Raising a lower bound with cutting planes, one fixed square at a time: 3 electrons in 3 orbitals of the radical cation of 1,1-difluoroethane with its C2–H8 bond stretched to 1.35 Å

C₂H₄F₂⁺, the radical cation of 1,1-difluoroethane (SMILES CC(F)F, with its heavy atoms numbered from the left), with its C2–H8 bond stretched from 1.15 to 1.35 Å. Bond lengths in Å: C2–F3 1.32. We keep 3 electrons in 3 localized ROHF/6-31G* orbitals of the doublet, and freeze the other 30. Filled in the mean field: 1 = σ(C2–F3). Half filled: 2 = σ(C2–H8). Empty: 3 = σ*(C2–F3).

Let a_p and b_p remove an up and a down electron from orbital p, and E_pq = a_p†a_q + b_p†b_q. Then H = Σ h_pq E_pq + ½ Σ (pq|rs) (E_pq E_rs − δ_qr E_ps) is defined by these rounded integrals, with h_pq = h_qp and (pq|rs) = (qp|rs) = (rs|pq). Any others are set to zero. That can drop small repulsion integrals. With that and the rounding, this H is only a model of the active space. Energies are in millihartree.
h11 = −2804, h22 = −1556, h33 = −1419, h12 = 28, h13 = 97, h23 = −27
(11|11) = 938, (11|22) = 370, (11|33) = 732, (22|22) = 468, (22|33) = 385, (33|33) = 669
(12|12) = 10, (13|13) = 181, (23|23) = 12
(11|12) = −37, (11|13) = −130, (11|23) = 25, (22|12) = 10, (22|13) = 33, (22|23) = 2, (33|12) = −19, (33|13) = −31, (33|23) = 8
(12|13) = 22, (13|23) = −13

E₀ is the lowest energy of this finite-basis H for 3 electrons with total spin 1/2. ⟨H⟩ is linear in the moments γ_pq = ⟨E_pq⟩ and Γ(pq|rs) = ⟨E_pq E_rs⟩ − δ_qr γ_ps, the spin-free one- and two-electron reduced density matrices (RDMs). As H is real, we can take the state to be real, with γ_pq = γ_qp and Γ(pq|rs) = Γ(rs|pq) = Γ(qp|sr). Minimizing ⟨H⟩ over all values of the moments that meet a chosen set of necessary conditions is a semidefinite program, and gives a lower bound (the variational 2-RDM method, or bootstrap).

Our operators are the excitations E_pq, the triplet excitations M_pq = √6 b_p†a_q, the singlet pairs S_pq = b_q a_p + b_p a_q, the triplet pairs T_pq = √6 a_q a_p, the hole pairs S† and T†, and c_p = √2 a_p and c†. The square roots only clear fractions. Averaging a state over all directions of its spin leaves γ and Γ unchanged, so we always do so, for trial states too. Then γ and Γ determine the averages of our operators' products. Normal ordering gives
⟨E_pq†E_rs⟩ = δ_pr γ_qs + Γ(qp|rs)
⟨M_pq†M_rs⟩ = 3δ_pr γ_qs − Γ(qp|rs) − 2Γ(qs|rp)
⟨S_pq†S_rs⟩ = Γ(pr|qs) + Γ(ps|qr)
For holes, add 2δ_pq w_rs + 2δ_rs w_pq − δ_ps w_rq − δ_rq w_ps to each Γ(pq|rs), where w = δ − γ.

The N-representability conditions that we impose are:
- Sum rules, two for the number of electrons and one for the total spin: R = Σ γ_pp − 3, R_pq = Σ_r Γ(pq|rr) − 2γ_pq and V = Σ Γ(pq|qp) are zero.
- Box bounds: 0 ≤ γ_pp ≤ 2, 0 ≤ Γ(pp|qq) ≤ 4, and any other γ is within ±1 and Γ within ±2.
- ⟨A†A⟩ ≥ 0 for each single operator A above.
- The square O†O has ⟨O†O⟩ ≥ 0 for every real combination O of the operators in a chosen basis, so that their moment matrix ⟨A†B⟩ is positive semidefinite. It has a block for each type of operator, and the constant 1 counts as type E. Complete blocks give the P (S, T), Q (S†, T†) and G (E, M) conditions.

This H is small enough to diagonalize, so we do that first. To make a trial state, we take the main kets of the exact lowest state, and optimize and round their amplitudes. This trial state, which we don't normalize, gives an upper bound. In its kets, pq creates the singlet pair a_p†b_q† + a_q†b_p†, pp creates a_p†b_p†, and a lone p creates a_p†.
ψ = 500|11 2⟩ − 36|33 2⟩ + 5|22 3⟩ − 4|33 1⟩ + 3|13 2⟩
Its energy is U ≈ −5509.292, and its correlation energy, counted from its first ket, is 13.3. The orbitals hold 1.99, 1.00 and 0.01 electrons. By the gap we mean U minus the lower bound, and by a gain or loss a rise or fall of the lower bound. We also solve with complete blocks beforehand, and use that bound and E₀ to judge our progress and decide when to stop.

We start with the operators that come nearest to annihilating ψ, those whose ⟨A†A⟩ in ψ is under 0.3 times its average over all states with this number and spin:
Block E: E12, E13, E23, E33
Block M: M11, M12, M13, M23, M33
Block S: all but S11 and S12
Block S†: all but S23† and S33†
Block T: T13, T23
Block T†: T12†, T13†
Block c: c3
Block c†: c1†
The bound is then −6002.

Instead of enlarging the basis, we now add cutting planes: single conditions ⟨O†O⟩ ≥ 0, in which O has up to 4 terms with fixed coefficients. The most violated cut on a few operators is the lowest eigenvector of their moment matrix at the minimizer. We also try 1 − θ times that matrix plus θ times the trial state's, which favours an O that nearly annihilates ψ. The eigenvectors are scaled and rounded to integers.

If the square averages to −v at the minimizer and to s in ψ, then moving the minimizer a fraction v/(v + s) of the way to ψ satisfies the cut. So its gain has the ceiling gap × v/(v + s). At each step we search all the operators, in the basis or not, for small sets that give a violated cut, and shortlist up to ten by cheap estimates that use ψ. We make their cuts for θ = 0, 0.5, 0.8 and 0.95, and discard any that the minimizer satisfies. We try the rest by solving again, and keep the best. Those that we show or work through are picked afterwards: the winner, and a random sample that favours cuts from the same set. Choices are made before rounding, and ties or very near ties are broken arbitrarily. Gains, losses and computed bounds follow from the rounded gaps, so a very small gain or loss shows as zero. Moments, matrix entries, weights and other diagnostics are each rounded from unrounded values, so they can disagree in the last digits, or show as zero when small. Numbers are computed in floating point unless they are called proved. Proved bounds are rounded outwards, and the windows between them come from the printed numbers, as do percentages. By the minimizer we mean the optimal moments, taken near their analytic centre if they aren't unique.

The dual solution is a certificate: it writes ⟨H⟩ as the bound plus nonnegative terms, such as weighted squares. A term's slack is its value in ψ, so the slacks add up to the gap and show where the bound, or ψ, falls short. In a tight certificate, an operator's square can therefore have a large weight only if the operator nearly annihilates ψ. A certificate's split into squares isn't unique, so squares that we quote in different places can come from different splits.

Step 1. The gap is 493. We try 27 cuts, and show 6.
The minimizer has Γ(13|13) = −2 (−0.14 in ψ; coefficient 181 in ⟨H⟩, counting every term with this moment). For A = E13 and B = E31,
⟨A†A⟩ = γ33 + Γ(13|31) = 0
⟨A†B⟩ = Γ(13|13) = −2, ⟨B†B⟩ = γ11 + Γ(13|31) = 2
In ψ, these entries are 0.01; −0.14, 1.99.
θ | O | ⟨O†O⟩ | in ψ | ceiling | gain
0 | 2A + B | −6.0 | 1.5 | 394 | 272
0.8 | 4A + B | −14 | 1.0 | 460 | 317
0.95 | 7A + B | −26 | 0.5 | 484 | 336
0.95 | 6 M13 + 3 M12 − M31 | −102 | 2.0 | 484 | 327
0.95 | 6 S33 + 3 S23 + S11 | −68 | 1.3 | 484 | 327
0.5 | 2 S11† + S33† | −12 | 2.9 | 397 | 272
We keep the square of 7 E13 + E31. To see why E13 and E31 go together, note that E13|33 2⟩ = E31|11 2⟩. These kets have amplitudes −36 and 500 in ψ, so they cancel in E13 + 0.072 E31. Its square averages to 0.00031 in ψ, against 0.011 for E13 alone.

Step 2. The gap is 156.6. We try 18 cuts, and show 6.
Terms with most slack, taking at most one from each block: 44(2 + Γ(12|13)) has 88; 26(2 − Γ(13|23)) has 52.
The minimizer has Γ(13|23) = 2 (0.01 in ψ; coefficient −26 in ⟨H⟩) and Γ(12|13) = −2 (−0.01 in ψ; coefficient 44 in ⟨H⟩). For A = M13, B = M21 and C = M32,
⟨A†A⟩ = 3γ33 − 2Γ(11|33) − Γ(13|31) = 0
⟨A†B⟩ = −3Γ(12|13) = 6, ⟨B†B⟩ = 3γ11 − 2Γ(11|22) − Γ(12|21) = 3
⟨A†C⟩ = −3Γ(13|23) = −6, ⟨B†C⟩ = −3Γ(12|32) = 0, ⟨C†C⟩ = 3γ22 − 2Γ(22|33) − Γ(23|32) = 3
In ψ, these entries are 0.031; 0.03, 2.98; −0.02, 0.00, 2.98.
θ | O | ⟨O†O⟩ | in ψ | ceiling | gain
0 | 2A − B + C | −42 | 5.9 | 137 | 91.0
0.8 | 3A − B + C | −66 | 5.9 | 144 | 95.4
0.95 | 7A − B + C | −162 | 6.8 | 150 | 100.3
0.8 | 2 E13 + E21 | −7.0 | 1.0 | 137 | 76.6
0.95 | 7 E13 + E21 − E32 | −54 | 2.3 | 150 | 75.4
0.8 | 2 M13 − M21 | −21 | 3.0 | 137 | 77.0
We keep the square of 7 M13 − M21 + M32. Since M13 takes an electron from the nearly empty σ*(C2–F3), it nearly annihilates ψ, and its square averages to only 0.031 there.

Step 3. The gap is 56.3. We try 18 cuts, and show 6.
Slack in each block or other part of the certificate, leaving out any that rounds to zero: box bounds 40, single operators 1, cuts 11, M 2, S† 2.
The minimizer has Γ(12|13) = −2 (−0.01 in ψ; coefficient 44 in ⟨H⟩). For A = M13 and B = M21,
⟨A†A⟩ = 3γ33 − 2Γ(11|33) − Γ(13|31) = 0
⟨A†B⟩ = −3Γ(12|13) = 6, ⟨B†B⟩ = 3γ11 − 2Γ(11|22) − Γ(12|21) = 3
In ψ, these entries are 0.031; 0.03, 2.98.
θ | O | ⟨O†O⟩ | in ψ | ceiling | gain
0 | A − B | −9.0 | 3.0 | 42 | 27.0
0.5 | 2A − B | −21 | 3.0 | 49 | 31.5
0.95 | 7A − B | −81 | 4.1 | 54 | 34.7
0.95 | 8 E12 + 6 E23 + E31 | −52 | 2.5 | 54 | 33.6
0.8 | 2 E13 + E21 | −7.0 | 1.0 | 49 | 31.5
0.95 | 4 S11† + S23† | −31 | 1.2 | 54 | 34.9
We keep the square of 4 S11† + S23†. Since S11† puts an electron into the nearly full σ(C2–F3), it nearly annihilates ψ, and its square averages to only 0.021 there.

Step 4. The gap is 21.40. We try 22 cuts, and show 8.
Slack by part: box bounds 4.2, single operators 1.0, E 0.1, cuts 12.0, M 1.7, S 0.4, S† 1.9, T† 0.1.
Terms with most slack: the square of E13 + 0.14 E31 with weight 633 has 7; the square of M13 − 0.14 M21 + 0.14 M32 with weight 30 has 4.2; 2.0(1 + γ12) has 2.0.
The minimizer has Γ(11|23) = −2 (0.00 in ψ; coefficient 50 in ⟨H⟩) and γ12 = −1 (0.00 in ψ; coefficient 56 in ⟨H⟩). For A = E12, B = E23 and C = E11,
⟨A†A⟩ = γ22 + Γ(12|21) = 0
⟨A†B⟩ = Γ(12|32) = 0, ⟨B†B⟩ = γ33 + Γ(23|32) = 0
⟨A†C⟩ = γ12 + Γ(11|12) = −2, ⟨B†C⟩ = Γ(11|23) = −2, ⟨C†C⟩ = γ11 + Γ(11|11) = 4
In ψ, these entries are 0.0054; 0.00, 0.0053; 0.00, 0.00, 3.98.
θ | O | ⟨O†O⟩ | in ψ | ceiling | gain
0 | 3A + 3B + 2C | −32 | 16 | 14.3 | 2.66
0.5 | 2A + 2B + C | −12 | 4.0 | 16.1 | 3.00
0.8 | 4A + 4B + C | −28 | 4.2 | 18.6 | 3.50
0.95 | 14A + 14B + C | −108 | 6.1 | 20.3 | 3.85
0.8 | 4 M12 − M22 | −21 | 3.3 | 18.5 | 1.75
0 | M12 − M22 − M23 | −9.0 | 3.0 | 16.1 | 3.00
0.95 | 8 S22 + S12 | −31 | 1.0 | 20.7 | 1.93
0.95 | 15 T13† − T23† | −87 | 3.0 | 20.7 | 1.93
We keep the square of 14 E12 + 14 E23 + E11.

Step 5. The gap is 17.55. We try 17 cuts, and show 6.
The minimizer has γ33 = 0 (0.011 in ψ). For A = M13 and B = M31,
⟨A†A⟩ = 3γ33 − 2Γ(11|33) − Γ(13|31) = 0
⟨A†B⟩ = −3Γ(13|13) = 0.4286, ⟨B†B⟩ = 3γ11 − 2Γ(11|33) − Γ(13|31) = 6
In ψ, these entries are 0.03143; 0.4297, 5.97.
θ | O | ⟨O†O⟩ | in ψ | ceiling | gain
0 | 12A − B | −4.3 | 0.18 | 16.8 | 10.78
0.8 | 13A − B | −5.1 | 0.11 | 17.2 | 10.33
0.95 | 14A − B | −6.0 | 0.10 | 17.3 | 9.58
0 | 12 M13 − M21 − M31 + M32 | −8.1 | 4.9 | 10.9 | 2.94
0.5 | 15 M13 + M32 | −4.2 | 9.3 | 5.5 | 1.23
0.5 | 10 S11† + S23† | −1.5 | 2.7 | 6.3 | 0.68
We keep the square of 12 M13 − M31. Note that M13|33 2⟩ = −M31|11 2⟩. These kets have amplitudes −36 and 500 in ψ, so they cancel in M13 − 0.072 M31. Its square averages to 0.00049 in ψ, against 0.031 for M13 alone.

Step 6. The gap is 6.77. We try 21 cuts, and show 8.
Slack by part: single operators 0.1, cuts 6.2, M 0.2, S 0.2, S† 0.1.
Terms with most slack: the square of M13 − 0.14 M21 + 0.14 M32 with weight 30 has 4.2; the square of S11† + 0.25 S23† with weight 18 has 1.3.
The minimizer has Γ(13|23) = 0.08 (0.01 in ψ; coefficient −26 in ⟨H⟩) and Γ(33|33) = 0 (0.010 in ψ). For A = S33, B = S12 and C = S11,
⟨A†A⟩ = 2Γ(33|33) = 0
⟨A†B⟩ = 2Γ(13|23) = 0.161, ⟨B†B⟩ = Γ(11|22) + Γ(12|21) = 1
⟨A†C⟩ = 2Γ(13|13) = −0.167, ⟨B†C⟩ = 2Γ(11|12) = −0.09, ⟨C†C⟩ = 2Γ(11|11) = 4
In ψ, these entries are 0.02088; 0.016, 0.995; −0.2864, 0, 3.98.
θ | O | ⟨O†O⟩ | in ψ | ceiling | gain
0 | 18A − 3B + C | −10 | 7.7 | 3.8 | 0.00
0.5 | 15A + C − B | −4.7 | 0.60 | 6.0 | 0.35
0.8 | 28A + 2C − B | −10 | 0.3 | 6.6 | 0.62
0.95 | 40A + 3C − B | −15 | 0.2 | 6.7 | 0.50
0.8 | 40 E13 + 3 E31 + E21 − E32 | −11 | 1.1 | 6.2 | 3.57
0 | 12 E13 + E21 − E32 | −1.4 | 3.1 | 2.11 | 0.41
0 | 21 M13 + 2 M32 − M21 − M31 | −17 | 13 | 3.8 | 1.15
0 | 6 S33 − S12 | −0.93 | 1.6 | 2.49 | 0.56
We keep the square of 40 E13 + 3 E31 + E21 − E32.

Step 7. The gap is 3.20. We try 17 cuts, and show 7.
Terms with most slack: the square of S11† + 0.25 S23† with weight 18 has 1.3; the square of E12 + E23 + 0.07 E11 with weight 14 has 0.43; the square of E13 + 0.07 E31 + … with weight 520 has 0.35.
The minimizer has γ33 = 0 (0.011 in ψ) and Γ(12|13) = −0.06 (−0.01 in ψ; coefficient 44 in ⟨H⟩). For A = E13, B = E21 and C = E31,
⟨A†A⟩ = γ33 + Γ(13|31) = 0
⟨A†B⟩ = Γ(12|13) = −0.063, ⟨B†B⟩ = γ11 + Γ(12|21) = 1
⟨A†C⟩ = Γ(13|13) = −0.083, ⟨B†C⟩ = Γ(12|31) = 0.03, ⟨C†C⟩ = γ11 + Γ(13|31) = 2
In ψ, these entries are 0.01062; −0.010, 0.99; −0.1432, 0.00, 1.99.
θ | O | ⟨O†O⟩ | in ψ | ceiling | gain
0 | 19A + B + C | −2.5 | 1.0 | 2.29 | 0.07
0.5 | 30A + 2C + B | −4.6 | 0.72 | 2.77 | 0.05
0.8 | 40A + 3C + B | −5.8 | 0.72 | 2.85 | 0.00
0.95 | 40 M13 − 3 M31 − M21 | −17 | 1.5 | 2.94 | 0.00
0 | 7 S11† + S23† | −0.75 | 1.7 | 0.98 | 0.48
0.8 | 28 S11† + 2 S33† + S23† | −8.4 | 0.19 | 3.1 | 0.11
0.5 | 16 S11† + S33† | −1.3 | 0.19 | 2.79 | 0.36
We keep the square of 7 S11† + S23†.

Step 8. The gap is 2.716. We try 20 cuts, and show 8.
The minimizer has γ11 = 2 (1.989 in ψ). For A = S11†, B = S23† and C = S33†,
⟨A†A⟩ = 4 − 4γ11 + 2Γ(11|11) = 0
⟨A†B⟩ = 2Γ(12|13) = −0.0714, ⟨B†B⟩ = 2 − γ22 − γ33 + Γ(22|33) + Γ(23|32) = 1
⟨A†C⟩ = 2Γ(13|13) = −0.1667, ⟨B†C⟩ = −2γ23 + 2Γ(23|33) = 0.06, ⟨C†C⟩ = 4 − 4γ33 + 2Γ(33|33) = 4
In ψ, these entries are 0.021022; −0.0199, 0.995; −0.28645, 0, 3.9784.
θ | O | ⟨O†O⟩ | in ψ | ceiling | gain
0 | 20A + B + C | −4.4 | 1.1 | 2.17 | 0.070
0.5 | 17A + B + C | −3.0 | 0.63 | 2.24 | 0.000
0.8 | 29A + 2C + B | −6.2 | 0.21 | 2.63 | 0.000
0.95 | 40A + 3C + B | −8.4 | 0.10 | 2.68 | 0.000
0 | 21 M13 − M21 − M31 | −5.8 | 3.5 | 1.69 | 0.000
0 | 20 M13 − M31 | −4.0 | 1.4 | 2.01 | 0.001
0.8 | 15 S33 + S11 | −1.0 | 0.08 | 2.51 | 0.002
0.5 | 16 S11† + S33† | −1.3 | 0.19 | 2.37 | 0.002
We keep the square of 20 S11† + S23† + S33†. Note that S11†|33 2⟩ = S33†|11 2⟩. These kets have amplitudes −36 and 500 in ψ, so they cancel in S11† + 0.072 S33†. Its square averages to 0.00040 in ψ, against 0.021 for S11† alone.

Step 9. The gap is 2.646. We try 19 cuts, and show 9.
Slack by part: box bounds 0.83, cuts 1.34, M 0.26, S 0.06, S† 0.16.
The minimizer has γ23 = −1.00 (0.00 in ψ; coefficient −54 in ⟨H⟩). For A = S22† and B = S23†,
⟨A†A⟩ = 4 − 4γ22 + 2Γ(22|22) = 0.00
⟨A†B⟩ = −2γ23 + 2Γ(22|23) = 2.00, ⟨B†B⟩ = 2 − γ22 − γ33 + Γ(22|33) + Γ(23|32) = 0.98
In ψ, these entries are 0.00; 0.00, 0.99.
θ | O | ⟨O†O⟩ | in ψ | ceiling | gain
0 | A − B | −3.0 | 1.0 | 1.98 | 0.654
0.5 | 2A − B | −7.0 | 1.0 | 2.32 | 0.763
0.8 | 3A − B | −11 | 1.0 | 2.43 | 0.799
0.95 | 8A − B | −31 | 1.0 | 2.56 | 0.844
0 | M12 + M22 + M23 | −8.0 | 3.0 | 1.92 | 0.550
0.95 | 15 M33 + M32 | −86 | 3.1 | 2.55 | 0.824
0.5 | 2 S13 + S12 | −3.0 | 1.0 | 1.98 | 0.646
0 | 2 S22† − 2 S23† + S33† | −16 | 8.0 | 1.76 | 0.580
0.8 | 4 T13 + T12 | −21 | 3.0 | 2.32 | 0.761
We keep the square of 8 S22† − S23†.

Step 10. The gap is 1.802. We try 23 cuts, and show 6.
Slack by part: cuts 1.32, M 0.26, S 0.06, S† 0.16.
The minimizer has Γ(11|12) = −0.16 (0.00 in ψ; coefficient −74 in ⟨H⟩) and γ11 = 1.966 (1.989 in ψ). For A = M11, B = M13 and C = M21,
⟨A†A⟩ = 3γ11 − 3Γ(11|11) = 0.014
⟨A†B⟩ = 3γ13 − 3Γ(11|13) = −0.026, ⟨B†B⟩ = 3γ33 − 2Γ(11|33) − Γ(13|31) = 0.09
⟨A†C⟩ = −3Γ(11|12) = 0.49, ⟨B†C⟩ = −3Γ(12|13) = 0.27, ⟨C†C⟩ = 3γ11 − 2Γ(11|22) − Γ(12|21) = 2.93
In ψ, these entries are 0.0004; −0.0026, 0.031; 0, 0.03, 2.984.
θ | O | ⟨O†O⟩ | in ψ | ceiling | gain
0 | 4A + 2B − C | −1.9 | 3.0 | 0.70 | 0.034
0.5 | 8A + 3B − C | −6.1 | 3.0 | 1.21 | 0.061
0.8 | 19A + 4B − C | −15 | 3.0 | 1.50 | 0.115
0.5 | 18 E13 + 2 E31 + E21 | −1.8 | 1.7 | 0.93 | 0.024
0.95 | 40 S22 + S12 | −25 | 1.6 | 1.69 | 0.210
0 | 5 T13† − T23† | −1.9 | 3.0 | 0.70 | 0.039
We keep the square of 40 S22 + S12.

Step 11. The gap is 1.592. We try 17 cuts, and show 8.
Terms with most slack: the square of E13 + 0.08 E31 + 0.03 E21 − 0.03 E32 with weight 520 has 0.35; the square of M11 + 0.88 M33 + 0.28 M13 + 0.06 M12 + … with weight 87 has 0.27.
The minimizer has Γ(33|33) = 0 (0.010 in ψ). For A = S33, B = S11 and C = S12,
⟨A†A⟩ = 2Γ(33|33) = 0
⟨A†B⟩ = 2Γ(13|13) = −0.167, ⟨B†B⟩ = 2Γ(11|11) = 4
⟨A†C⟩ = 2Γ(13|23) = 0.044, ⟨B†C⟩ = 2Γ(11|12) = −0.01, ⟨C†C⟩ = Γ(11|22) + Γ(12|21) = 1
In ψ, these entries are 0.02088; −0.28645, 3.978; 0.0159, 0, 0.995.
θ | O | ⟨O†O⟩ | in ψ | ceiling | gain
0 | 20A + B − C | −3.4 | 1.2 | 1.18 | 0.150
0.5 | 31A + 2B − C | −6.4 | 0.47 | 1.48 | 0.203
0.8 | 40A + 3B − C | −6.5 | 0.19 | 1.55 | 0.249
0.8 | 15 M13 − M31 | −1.5 | 0.15 | 1.45 | 0.146
0.5 | 40 M33 + M32 | −4.5 | 3.8 | 0.86 | 0.091
0.5 | 16 S11† + S33† | −1.3 | 0.19 | 1.39 | 0.160
0 | 13 S22† − S23† | −0.62 | 1.0 | 0.61 | 0.058
0.5 | 40 T13 + T12 | −4.5 | 3.3 | 0.92 | 0.091
We keep the square of 40 S33 + 3 S11 − S12. Note that S33|33 2⟩ = S11|11 2⟩. These kets have amplitudes −36 and 500 in ψ, so they cancel in S33 + 0.072 S11. Its square averages to 0.00025 in ψ, against 0.021 for S33 alone.

Steps 12 to 24, showing only what we keep:
step | gap | θ | O | ⟨O†O⟩ | in ψ | ceiling | gain
12 | 1.343 | 0.5 | 12 M13 + 3 M12 − M31 | −0.37 | 0.31 | 0.73 | 0.165
13 | 1.178 | 0.5 | 20 S22† + 8 S13† − S23† | −2.0 | 1.2 | 0.74 | 0.079
14 | 1.099 | 0.5 | 28 S11† + 2 S33† + S23† | −1.5 | 0.19 | 0.98 | 0.358
15 | 0.741 | 0.5 | 15 S22 + 14 S33 + S11 + S12 | −4.9 | 1.6 | 0.56 | 0.040
16 | 0.701 | 0.8 | 14 E13 + E31 | −0.25 | 0.060 | 0.57 | 0.056
17 | 0.645 | 0.5 | 28 S13† − 4 S11† − S23† | −1.8 | 1.0 | 0.41 | 0.052
18 | 0.593 | 0 | 14 S33 + 12 S23 + S11 | −0.48 | 0.85 | 0.214 | 0.014
19 | 0.579 | 0.95 | 14 S33 + 7 S22 + S11 | −0.40 | 0.070 | 0.49 | 0.012
20 | 0.567 | 0.8 | 14 E13 + E12 + E31 | −0.032 | 0.065 | 0.187 | 0.006
21 | 0.561 | 0.5 | 13 S33 + 3 S23 + S11 | −0.091 | 0.11 | 0.254 | 0.005
22 | 0.556 | 0.5 | 14 S11† − 4 S12† + S33† | −0.14 | 0.15 | 0.268 | 0.008
23 | 0.548 | 0 | 34 S13 + 9 S22 + S12 | −0.40 | 1.4 | 0.122 | 0.023
24 | 0.525 | 0 | 27 S33 + 13 S23 + 2 S11 | −0.23 | 1.1 | 0.091 | 0.012

With 24 cuts, the bound is −5509.805 and the gap is 0.513. We stop here, because our limited search finds no candidate that gains much, though a wider one might. These are the cuts' weights in the final certificate, and what each is now worth:
step | gain when added | weight now | loss if removed now
1 | 336 | 0 | 0.000
2 | 100.3 | 0 | 0.000
3 | 34.9 | 0 | 0.000
4 | 3.85 | 0 | 0.000
5 | 10.78 | 0 | 0.000
6 | 3.57 | 0 | 0.000
7 | 0.48 | 0 | 0.000
8 | 0.070 | 0 | 0.000
9 | 0.844 | 0 | 0.000
10 | 0.210 | 0 | 0.000
11 | 0.249 | 0.16 | 0.296
12 | 0.165 | 0 | 0.000
13 | 0.079 | 0 | 0.000
14 | 0.358 | 0.32 | 0.490
15 | 0.040 | 0 | 0.000
16 | 0.056 | 0 | 0.000
17 | 0.052 | 0.026 | 0.022
18 | 0.014 | 0 | 0.000
19 | 0.012 | 0.030 | 0.011
20 | 0.006 | 0.53 | 0.014
21 | 0.005 | 0.014 | 0.001
22 | 0.008 | 0.066 | 0.014
23 | 0.023 | 0.067 | 0.025
24 | 0.012 | 0.059 | 0.012
Putting the cuts' terms into the basis instead (11 more operators), so that the solver can choose the coefficients, leaves a gap of 0.132.

For comparison, we can always take the most violated cut that we find, with θ = 0. To offset the factors √6, we divide the violations in blocks M, T and T† by 3 before comparing them. That gives these cuts and gaps: S11 + S23 + S33 → 361; S11† − S12† − S23† + S33† → 311; S11 + S12 − S23 + S33 → 286.0; S11 − S12 + S13 + S33 → 213.2; S12 − S33 → 212.9; 2 E13 − E11 + E23 + E31 → 198.4; S12† + S22† + S23† → 192.6; 2 S33 + S11 → 109.7; 2 S12 + 2 S22 + S11 + S13 → 108.3; 2 E23 + E11 − E13 − E21 → 107.9. After as many cuts, the search above had 1.592.

Completing every block, which gives all of P, Q and G, would leave a gap of 0.022. Adding the T1 and T2 conditions as well, ⟨O†O + OO†⟩ ≥ 0 for every cubic O, would leave 0.011.

For a proof in whole numbers, we take the conditions that we chose, and leave out operators or split blocks wherever that loses little. We then search for whole numbers near their sum-of-squares certificate for 10000⟨H⟩, by lattice reduction and simulated annealing, having found nothing good enough for 20⟨H⟩, 40⟨H⟩, 100⟨H⟩, 400⟨H⟩, 1000⟨H⟩ or 4000⟨H⟩. Each Gram matrix Z below is given by its lower triangle. It is positive semidefinite, since in Gaussian elimination every pivot is positive, and so Σ Z_AB ⟨A†B⟩ ≥ 0.

M33: 1637518
M11: 1193624 948998
M13: 213333 163902 28690
M23: 122154 94739 16524 9539
M12: 53098 43772 7459 4318 2141
Pivots: 1637518, 78938, 3.8, 12, 82

S13†: 4513958
S22†: −200379 309770
S11†: −540027 22858 64639
S12†: 316673 92203 −38330 59878
Pivots: 4513958, 300875, 29, 42

Single squares, with |O|² = O†O: 5520|14 E13 + E12 + E31|² + 1575|40 S33 + 3 S11 − S12|² + 306|14 S33 + 7 S22 + S11|² + 676|34 S13 + 9 S22 + S12|² + 589|27 S33 + 13 S23 + 2 S11|² + 3246|28 S11† + 2 S33† + S23†|² + 260|28 S13† − 4 S11† − S23†|² + 500|14 S11† − 4 S12† + S33†|²
Sum rules: −11126669 R + 2066748 R11 − 193148 R12 + 660000 R13 + 1567405 R22 + 40000 R23 + 2198626 R33 + 13246 V
Subtract the averages of all these from 10000⟨H⟩. For example, these coefficients of 10000⟨H⟩ split as follows:
γ13: 1940000 = 116480 (single squares) + 983412 (M) + 2160108 (S†) − 1320000 (sum rules)
Γ(11|13): −2600000 = −116480 (single squares) − 983412 (M) − 2160108 (S†) + 660000 (sum rules)
Γ(12|21): 100000 = 15771 (single squares) − 2141 (M) + 59878 (S†) + 26492 (sum rules)
Γ(13|13): 1810000 = 1810024 (single squares) − 24 (remainder)
Γ(13|22): 660000 = 660000 (sum rules)
The remainder is −55098039 − 21γ11 + 4γ12 − 8Γ(12|13) − 24Γ(13|13) − 2Γ(13|33) + 309Γ(22|22) + 48Γ(23|23), which by the box bounds is at least −55098249.
So E₀ ≥ −55098249/10000. The computed bound was −5509.805, so this shorter proof gives up 0.020.

With the trial state, we have proved −5509.825 ≤ E₀ ≤ −5509.292, a window of 0.533, or 4.0% of ψ's correlation energy. Our earlier diagonalization gave E₀ ≈ −5509.304, so the lower bound is off by 0.521 and the upper by 0.012.